Carrying a lower bound's operators from one molecule to another: one C=N bond of the molecule CBC(C)=N with its C4–C3–N–H13 dihedral at 180°

The molecule C₃H₈BN (SMILES CBC(C)=N, with its heavy atoms numbered from the left), with its C4–C3–N–H13 dihedral at 180°. Bond lengths in Å: C3–N 1.27. We keep 4 electrons in 4 localized RHF/6-31G orbitals, and freeze the other 34. Filled in the mean field: 1 = σ(C3–N), 2 = π(C3–N). Empty: 3 = π*(C3–N), 4 = σ*(C3–N).

Let a_p and b_p remove an up and a down electron from orbital p, and E_pq = a_p†a_q + b_p†b_q. Then H = Σ h_pq E_pq + ½ Σ (pq|rs) (E_pq E_rs − δ_qr E_ps) is defined by these rounded integrals, with h_pq = h_qp and (pq|rs) = (qp|rs) = (rs|pq). Any others are set to zero. That can drop small repulsion integrals, apart from their mean field, which we add to h. With that and the rounding, this H is only a model of the active space. Energies are in millihartree.
h11 = −2893, h22 = −1976, h33 = −1642, h44 = −1439, h14 = 126, h23 = 110
(11|11) = 819, (11|22) = 557, (11|33) = 557, (11|44) = 732, (22|22) = 497, (22|33) = 496, (22|44) = 535, (33|33) = 545, (33|44) = 564, (44|44) = 710
(12|12) = 64, (13|13) = 26, (14|14) = 165, (23|23) = 151, (24|24) = 28, (34|34) = 44
(11|14) = −48, (11|23) = −31, (22|14) = −41, (22|23) = −50, (33|14) = 5, (33|23) = 10, (44|14) = −32, (44|23) = −19
(12|13) = −2, (12|24) = −4, (12|34) = 47, (13|24) = 27, (13|34) = 5, (14|23) = 121, (24|34) = 2

E₀ is the lowest energy of this finite-basis H for 4 electrons with total spin 0. ⟨H⟩ is linear in the moments γ_pq = ⟨E_pq⟩ and Γ(pq|rs) = ⟨E_pq E_rs⟩ − δ_qr γ_ps, the spin-free one- and two-electron reduced density matrices (RDMs). As H is real, we can take the state to be real, with γ_pq = γ_qp and Γ(pq|rs) = Γ(rs|pq) = Γ(qp|sr). Minimizing ⟨H⟩ over all values of the moments that meet a chosen set of necessary conditions is a semidefinite program, and gives a lower bound (the variational 2-RDM method, or bootstrap).

Our operators are the excitations E_pq, the triplet excitations M_pq = √6 b_p†a_q, the singlet pairs S_pq = b_q a_p + b_p a_q, the triplet pairs T_pq = √6 a_q a_p, the hole pairs S† and T†, and c_p = √2 a_p and c†. The square roots only clear fractions. Averaging a state over all directions of its spin leaves γ and Γ unchanged, so we always do so, for trial states too. Then γ and Γ determine the averages of our operators' products. Normal ordering gives
⟨M_pq†M_rs⟩ = 3δ_pr γ_qs − Γ(qp|rs) − 2Γ(qs|rp)
⟨S_pq†S_rs⟩ = Γ(pr|qs) + Γ(ps|qr)

The N-representability conditions that we impose are:
- Sum rules, two for the number of electrons and one for the total spin: Σ γ_pp = 4, Σ_r Γ(pq|rr) = 3γ_pq and Σ_r Γ(pr|rq) = 0.
- Box bounds: 0 ≤ γ_pp ≤ 2, 0 ≤ Γ(pp|qq) ≤ 4, and any other γ is within ±1 and Γ within ±2.
- ⟨A†A⟩ ≥ 0 for each single operator A above.
- The square O†O has ⟨O†O⟩ ≥ 0 for every real combination O of the operators in a chosen basis, so that their moment matrix ⟨A†B⟩ is positive semidefinite. It has a block for each type of operator, and the constant 1 counts as type E. Complete blocks give the P (S, T), Q (S†, T†) and G (E, M) conditions.

This H is small enough to diagonalize, so we do that first. To make a trial state, we take the main kets of the exact lowest state, and optimize and round their amplitudes. This trial state, which we don't normalize, gives an upper bound. In its kets, pq creates the singlet pair a_p†b_q† + a_q†b_p†, and pp creates a_p†b_p†.
ψ = 200|11 22⟩ − 34|11 33⟩ − 11|22 44⟩ − 6|14 23⟩ + 5|11 23⟩ + 4|12 34⟩ − 3|11 44⟩ + 3|33 44⟩
Its energy is U ≈ −6376.478, and its correlation energy, counted from its first ket, is 54. The orbitals hold 1.99, 1.94, 0.06 and 0.01 electrons. By the gap we mean U minus the lower bound, and by a gain or loss a rise or fall of the lower bound. We also solve with complete blocks beforehand, and use that bound and E₀ to judge our progress and decide when to stop.

We start with these operators in the basis:
Complete blocks: T†
The bound is then −9479.

At each step we look for single operators or small groups that would rule out the current minimizer, and shortlist them, mainly by cheap estimates that use ψ. We try each candidate by solving again, and keep the one that raises the bound most per operator. Those that we show or work through are picked afterwards: the winner, and a sample that favours large gains and violations. Choices are made before rounding, and ties or very near ties are broken arbitrarily. Gains, losses and computed bounds follow from the rounded gaps, so a very small gain or loss shows as zero. Moments, matrix entries, weights and other diagnostics are each rounded from unrounded values, so they can disagree in the last digits, or show as zero when small. Numbers are computed in floating point unless they are called proved. Proved bounds are rounded outwards, and the windows between them come from the printed numbers, as do percentages. By the minimizer we mean the optimal moments, taken near their analytic centre if they aren't unique.

In tables, O combines the new operators, and perhaps some already in the basis, so that its square has a negative average at the minimizer.

Steps 1 to 13, showing only what we keep:
step | gap | add | O | ⟨O†O⟩ | in ψ | gain
1 | 3103 | E14, E23, E32, E33 | E14 + E23 + E33 + 0.8 E32 | −20 | 0.8 | 1844
2 | 1259 | E41 | E14 + 0.6 E41 | −1.6 | 0.60 | 327
3 | 932 | M12, M34 | M12 − M34 | −12 | <0.1 | 294
4 | 638 | M21 | M12 − M21 | −12 | 0.2 | 134
5 | 504 | E44 | E14 + E44 | −3.9 | 0.04 | 118
6 | 386 | M43 | M34 − M43 | −12 | 0.2 | 88
7 | 297.5 | M13 | M13 − M34 | −12 | <0.1 | 78.2
8 | 219.3 | M31 | M13 − 0.6 M31 | −5.2 | 2.1 | 51.0
9 | 168.3 | M42 | M34 − M42 − 0.9 M21 | −17 | 6.0 | 49.2
10 | 119.1 | M24 | M24 − 0.6 M42 | −5.2 | 2.0 | 58.5
11 | 60.6 | M14, M23, M32, M41 | M23 + 0.6 M14 − 0.4 M32 − 0.3 M41 | −2.0 | 0.64 | 42.1
12 | 18.45 | E11 | E23 + 0.3 E32 − 0.2 E11 | −0.21 | 0.17 | 7.62
13 | 10.83 | E21, E34 | E34 + 0.6 E21 | −0.030 | 0.0033 | 3.75

If a square averages to −v at the minimizer, forcing it up to zero should raise the bound by about kv²/2, where k is its stiffness. A new operator often gains more than that, since it allows other squares too. One extra solve gives the stiffness of every square: 1/k = gᵀ(∇²Φ)⁻¹g, where g is the gradient of that average with respect to the independent moments, and Φ = −μ Σ log det is the interior-point solver's barrier, summed over the blocks and scalar inequalities, at the central path's point with μ = gap/200.

Step 14. The gap is 7.08. We try 22 candidates, and show 9.
(a) The minimizer has Γ(23|33) = −0.030 (−0.008 in ψ; coefficient 20 in ⟨H⟩, counting every term with this moment), Γ(23|23) = −0.362 (−0.328 in ψ; coefficient 151 in ⟨H⟩), Γ(22|22) = 1.92, Γ(22|23) = 0.062, Γ(22|33) = 0.008, Γ(23|32) = 0.008 and Γ(33|33) = 0.069. For O = S33 + 0.9 S23 + 0.2 S22,
⟨O†O⟩ = 2Γ(33|33) + 0.81[Γ(22|33) + Γ(23|32)] + 0.08Γ(22|22) + 3.6Γ(23|33) + 0.8Γ(23|23) + 0.72Γ(22|23) = 0.138 + 0.013 + 0.154 − 0.108 − 0.290 + 0.045 = −0.048, against 0.021 in ψ.
Adding S22, S23 and S33 would give the enlarged matrix the lowest eigenvalue −0.029, whose eigenvector's square has stiffness 1400, which suggests a gain of 0.59. They gain 0.58.
(b) The minimizer has Γ(23|33) = −0.0296 (−0.008 in ψ; coefficient 20 in ⟨H⟩). For O = S23 + 0.4 S33,
⟨O†O⟩ = [Γ(22|33) + Γ(23|32)] + 0.32Γ(33|33) + 1.6Γ(23|33) = 0.0160 + 0.0221 − 0.0474 = −0.0093, against 0.020 in ψ.
Adding S23 and S33 would give eigenvalue −0.0083 and stiffness 3500, so we expect 0.12. They gain 0.15.
(c) The minimizer has Γ(13|34) = −0.033 (0.000 in ψ; coefficient 10 in ⟨H⟩), γ11 = 1.98, γ33 = 0.077, γ44 = 0.019, Γ(11|44) = 0.004, Γ(14|14) = −0.16, Γ(14|33) = 0.002 and Γ(14|41) = 0.004. For O = M14 − 0.9 M33 − 0.1 M41,
⟨O†O⟩ = [3γ44 − 2Γ(11|44) − Γ(14|41)] + 0.81[3γ33 − 3Γ(33|33)] + 0.01[3γ11 − 2Γ(11|44) − Γ(14|41)] + 1.62[2Γ(13|34) + Γ(14|33)] + 0.6Γ(14|14) = 0.045 + 0.019 + 0.059 − 0.104 − 0.096 = −0.077, against 0.030 in ψ.
Adding M33 would give eigenvalue −0.068 and stiffness 310, so we expect 0.72. It gains 0.86.
Gains from other candidates: E12 → 0.48; E13, E24 and E42 → 2.06; E24 → 0.28; M22 → 0.84; S14 and S23 → 0.22; S22†, S23† and S33† → 0.41.
We keep M33, which flips the spin in π*(C3–N).

Steps 15 to 18, showing only what we keep:
step | gap | add | O | ⟨O†O⟩ | in ψ | gain
15 | 6.22 | E13, E24 | E13 + E24 | −0.018 | 0.0011 | 1.47
16 | 4.75 | E31 | E13 + 0.9 E24 + 0.04 E31 | −0.0022 | 0.0054 | 0.27
17 | 4.48 | E42 | E24 + 0.6 E13 + 0.04 E42 | −0.0030 | 0.0026 | 0.22
18 | 4.26 | S11, S44 | S44 + 0.08 S11 | −0.010 | 0.0033 | 0.23

With 28 operators added, the gap is 4.03. We stop here to keep the program small. The gap misses our target of 2.972 by a factor of about 1.35, so we loosen our target for the next molecule by that factor. We try removing each operator in turn, and drop T12†, T13†, T24† and T34†, which add little. The gap is then 4.03.

The dual solution is a certificate: it writes ⟨H⟩ as the bound plus nonnegative terms, such as weighted squares. A term's slack is its value in ψ, so the slacks add up to the gap and show where the bound, or ψ, falls short. In a tight certificate, an operator's square can therefore have a large weight only if the operator nearly annihilates ψ. A certificate's split into squares isn't unique, so squares that we quote in different places can come from different splits.

The sum-of-squares certificate for the conditions that we chose, rounded to rational numbers and verified in exact arithmetic, proves E₀ ≥ −6380.51. These are some of its main squares:
weight | operator | slack
549 | E14 + 0.31 E23 + 0.13 E32 + 0.09 E41 + … | 0.52
171 | E23 + 0.18 E32 + 0.07 E41 + 0.07 E33 + … | 0.33
112 | M14 + 0.16 M23 − 0.08 M41 − 0.05 M32 + … | 0.22
37 | M23 − 0.34 M33 − 0.18 M32 + … | 0.15
To see why E14 and E32 go together, note that E14|14 23⟩ = 2 E32|11 22⟩ and E14|12 34⟩ = −E32|11 22⟩. In ψ, |14 23⟩, |12 34⟩ and |11 22⟩ have amplitudes −6, 4 and 200, so they cancel in E14 + 0.08 E32. Its square averages to 0.0060 in ψ, against 0.019 for E14 alone.
Note that E23|11 33⟩ = E32|11 22⟩. These kets have amplitudes −34 and 200 in ψ, so they cancel in E23 + 0.17 E32. Its square averages to 0.015 in ψ, against 0.071 for E23 alone.
Note that M14|22 44⟩ = −M41|11 22⟩. These kets have amplitudes −11 and 200 in ψ, so they cancel in M14 − 0.055 M41. Its square averages to 0.0025 in ψ, against 0.021 for M14 alone.

With the trial state, we have proved −6380.51 ≤ E₀ ≤ −6376.47, a window of 4.04, or 7.5% of ψ's correlation energy. Our earlier diagonalization gave E₀ ≈ −6376.92, so the lower bound is off by 3.59 and the upper by 0.45.

The next molecule: Carbon disulfide (CS₂, SMILES S=C=S, with its heavy atoms numbered from the left), with its C–S3 bond stretched from 1.55 to 2.20 Å. Bond lengths in Å: S1–C 1.55. We keep 4 electrons in 4 localized RHF/6-31G orbitals, and freeze the other 34. Filled in the mean field: 1 = σ(C–S3), 2 = π(S1–C). Empty: 3 = π*(S1–C), 4 = σ*(C–S3). We choose molecules whose active orbitals, when localized, have the same pattern of σ and π bonds, if any. We number each one's orbitals to match the last as well as we can, by their integrals and mean-field density, and carry each operator over by those numbers. H now has these integrals:
h11 = −1891, h22 = −1522, h33 = −1461, h44 = −1011, h14 = −221, h23 = 198
(11|11) = 598, (11|22) = 306, (11|33) = 450, (11|44) = 392, (22|22) = 419, (22|33) = 386, (22|44) = 201, (33|33) = 472, (33|44) = 282, (44|44) = 455
(12|12) = 19, (13|13) = 61, (14|14) = 84, (23|23) = 107, (24|24) = 3, (34|34) = 13
(11|14) = 112, (11|23) = −129, (22|14) = 58, (22|23) = 26, (33|14) = 98, (33|23) = −78, (44|14) = −26, (44|23) = −66
(12|13) = −34, (12|24) = 7, (12|34) = −14, (13|24) = −12, (13|34) = 26, (14|23) = −37, (24|34) = −6

As before, we first diagonalize H, solve with complete blocks, and make a trial state:
ψ = 200|11 22⟩ − 33|11 33⟩ − 15|22 44⟩ − 12|22 33⟩ − 10|11 23⟩ − 6|12 34⟩ − 6|14 22⟩ + 4|14 23⟩ + 3|14 33⟩ + 3|33 44⟩ + 2|23 44⟩
Its energy is U ≈ −4655.722, and its correlation energy, counted from its first ket, is 33. The orbitals hold 1.97, 1.93, 0.07 and 0.02 electrons, each rounded separately.

With the same 30 operators, the bound is −4687.5 and the gap is 31.8. This is what removing some of them would lose, for the last H and for this one:
operator | loss before | loss now
E21 | 6.83 | 18.5
E32 | 52.4 | 10.3
M12 | 136.3 | 312
M14 | 5.22 | 1.5
M24 | 3.85 | 22.8
M31 | 2.69 | 12.0
M33 | 0.64 | 31.7
M43 | 88.3 | 30.5
T23† | 1.98 | 0.4

Steps 1 and 2, showing only what we keep:
step | gap | add | O | ⟨O†O⟩ | in ψ | gain
1 | 31.8 | 1 | E23 − 0.6 E44 − 0.4 E11 + 0.3 E32 + 0.9 | −0.19 | 0.050 | 19.8
2 | 12.04 | S14 | S14 − 0.8 S44 | −0.060 | 0.0090 | 3.60

Step 3. The gap is 8.44. We try 20 candidates, and show 7.
Terms with most slack, taking at most one from each block: the square of M12 + 0.61 M34 + 0.55 M13 − 0.14 M43 + … with weight 38 has 2.7; the square of E13 + 0.86 E34 − 0.51 E21 + 0.18 E31 + … with weight 93 has 1.2.
(a) The minimizer has Γ(44|44) = 0.034 (0.012 in ψ) and Γ(33|44) = 0.06 (0.01 in ψ). For A = M44, B = M33 and C = M14,
⟨A†A⟩ = 3γ44 − 3Γ(44|44) = 0.0171
⟨A†B⟩ = −Γ(33|44) − 2Γ(34|43) = −0.0171, ⟨B†B⟩ = 3γ33 − 3Γ(33|33) = 0.025
⟨A†C⟩ = −3Γ(14|44) = −0.037, ⟨B†C⟩ = −2Γ(13|34) − Γ(14|33) = 0.001, ⟨C†C⟩ = 3γ44 − 2Γ(11|44) − Γ(14|41) = 0.102
So O = A + 0.6B + 0.3C has ⟨O†O⟩ = −0.0071, against 0.017 in ψ.
Adding M44 would give eigenvalue −0.010 and stiffness 3200, so we expect 0.16. It gains 0.26.
(b) The minimizer has Γ(13|13) = −0.24 (−0.11 in ψ; coefficient 61 in ⟨H⟩), Γ(24|24) = −0.14 (0.00 in ψ; coefficient 3 in ⟨H⟩), Γ(14|14) = −0.25 (−0.15 in ψ; coefficient 84 in ⟨H⟩), Γ(11|11) = 1.94, Γ(12|12) = 0.00, Γ(22|22) = 1.92, Γ(23|23) = −0.35, Γ(33|33) = 0.065, Γ(34|34) = 0.006 and Γ(44|44) = 0.03. For O = S33 + 0.8 S44 + 0.2 S11 + 0.2 S22,
⟨O†O⟩ = 2Γ(33|33) + 1.28Γ(44|44) + 0.08Γ(11|11) + 0.08Γ(22|22) + 3.2Γ(34|34) + 0.8Γ(13|13) + 0.8Γ(23|23) + 0.64Γ(14|14) + 0.64Γ(24|24) + 0.16Γ(12|12) = 0.48 (diagonal) − 0.70 (cross terms) = −0.22, against 0.034 in ψ.
Adding S22 and S33 would give eigenvalue −0.13 and stiffness 90, so we expect 0.76. They gain 2.07, and separately they gain 0.18 and 0.70.
Gains from other candidates: M11, M22 and M44 → 0.26; S23 and S33 → 0.76; S11†, S22† and S33† → 1.69; S11†, S33† and S44† → 2.52; S22† and S33† → 0.03.
We keep S22 and S33. Note that S33|11 33⟩ = S22|11 22⟩. These kets have amplitudes −33 and 200 in ψ, so they cancel in S33 + 0.17 S22. Its square averages to 0.015 in ψ, against 0.12 for S33 alone. The new certificate has S22 in the square of S33 − 0.26 S14 + 0.18 S22 + 0.1 S11 + …, with weight 58, and its cross terms with S22 supply 42 of the coefficient 107 of Γ(23|23) in ⟨H⟩.

Step 4. The gap is 6.37. We try 15 candidates, and show 8.
Slack in each block or other part of the certificate, leaving out any that rounds to zero: E 2.2, M 2.9, S 1.2, T† 0.1.
The off-diagonal moments that lower the minimizer's energy most, relative to ψ, are Γ(11|23) = −0.139 (−0.161 in ψ; coefficient −258 in ⟨H⟩), Γ(13|13) = −0.20 (−0.11 in ψ; coefficient 61 in ⟨H⟩) and Γ(14|14) = −0.19 (−0.15 in ψ; coefficient 84 in ⟨H⟩).
add | lowest eigenvector of the enlarged matrix | eigenvalue −v | eigenvector's square in ψ | k | kv²/2 | gain
E43 | 0.7 E34 + 0.6 E24 − 0.3 E21 − 0.2 E43 + … | −0.0052 | 0.0054 | 8000 | 0.11 | 0.31
M11, M22 | 0.6 M22 + 0.5 M11 − 0.5 M14 − 0.4 M33 + … | −0.011 | 0.0068 | 1400 | 0.08 | 0.19
M44 | 0.6 M33 + 0.6 M44 + 0.5 M14 + 0.05 M32 + … | −0.0082 | 0.0029 | 3300 | 0.11 | 0.17
S23 | 0.7 S44 − 0.6 S23 + 0.2 S33 + 0.1 S14 + … | −0.022 | 0.0071 | 250 | 0.06 | 0.08
S11†, S22†, S33† | 0.7 S22† + 0.7 S11† + 0.2 S33† | −0.10 | 0.015 | 360 | 1.8 | 1.48
S11†, S22†, S33†, S44† | 0.8 S11† + 0.6 S22† + 0.2 S33† + 0.07 S44† | −0.12 | 0.006 | 370 | 2.7 | 2.04
S11†, S44† | S11† + 0.1 S44† | −0.017 | 0.016 | 2200 | 0.32 | 0.22
S22†, S23† | 0.9 S23† + 0.4 S22† | −0.0055 | 0.0064 | 4100 | 0.06 | 0.05
We keep S11†, S22†, S33† and S44†. Note that S11†|22 44⟩ = S44†|11 22⟩. These kets have amplitudes −15 and 200 in ψ, so they cancel in S11† + 0.075 S44†. Its square averages to 0.014 in ψ, against 0.037 for S11† alone. The new certificate has S44† in the square of S11† + 0.48 S22† + 0.16 S33† + 0.09 S44†, with weight 29.

With 8 operators added, the gap is 4.33. We stop here, because the gap meets our loosened target of 5.41, though it misses the original one of 3.99. Complete blocks would leave 2.289. We try removing each operator in turn, and drop E42 and M42, which add little. The gap is then 4.46.

The sum-of-squares certificate for the conditions that we chose, rounded to rational numbers and verified in exact arithmetic, proves E₀ ≥ −4660.18. These are some of its main squares:
weight | operator | slack
137 | E14 − 0.46 E23 + 0.36 E11 − 0.7 + … | 0.33
104 | E23 − 0.75 E11 − 0.65 E44 + 1.59 + … | 0.82
29 | S33 + 0.18 S22 + 0.15 S14 + 0.08 S11 | 0.11
28 | M23 + 0.9 M33 − 0.41 M14 − 0.14 M32 + … | 0.38
Since E14 takes an electron from the nearly empty σ*(C–S3), it nearly annihilates ψ, and its square averages to only 0.025 there.

With the trial state, we have proved −4660.18 ≤ E₀ ≤ −4655.72, a window of 4.46, or 14% of ψ's correlation energy. Our earlier diagonalization gave E₀ ≈ −4655.77, so the lower bound is off by 4.41 and the upper by 0.05.

Here is a summary, with the gap that each H has if we give it the final basis, or complete blocks:
molecule | gap at first | added | dropped | kept | gap then | with the final basis | with complete blocks
1 | 3103 | 28 | 4 | 30 | 4.03 | 2.967 | 1.574
2 | 31.8 | 8 | 2 | 36 | 4.46 | 4.46 | 2.289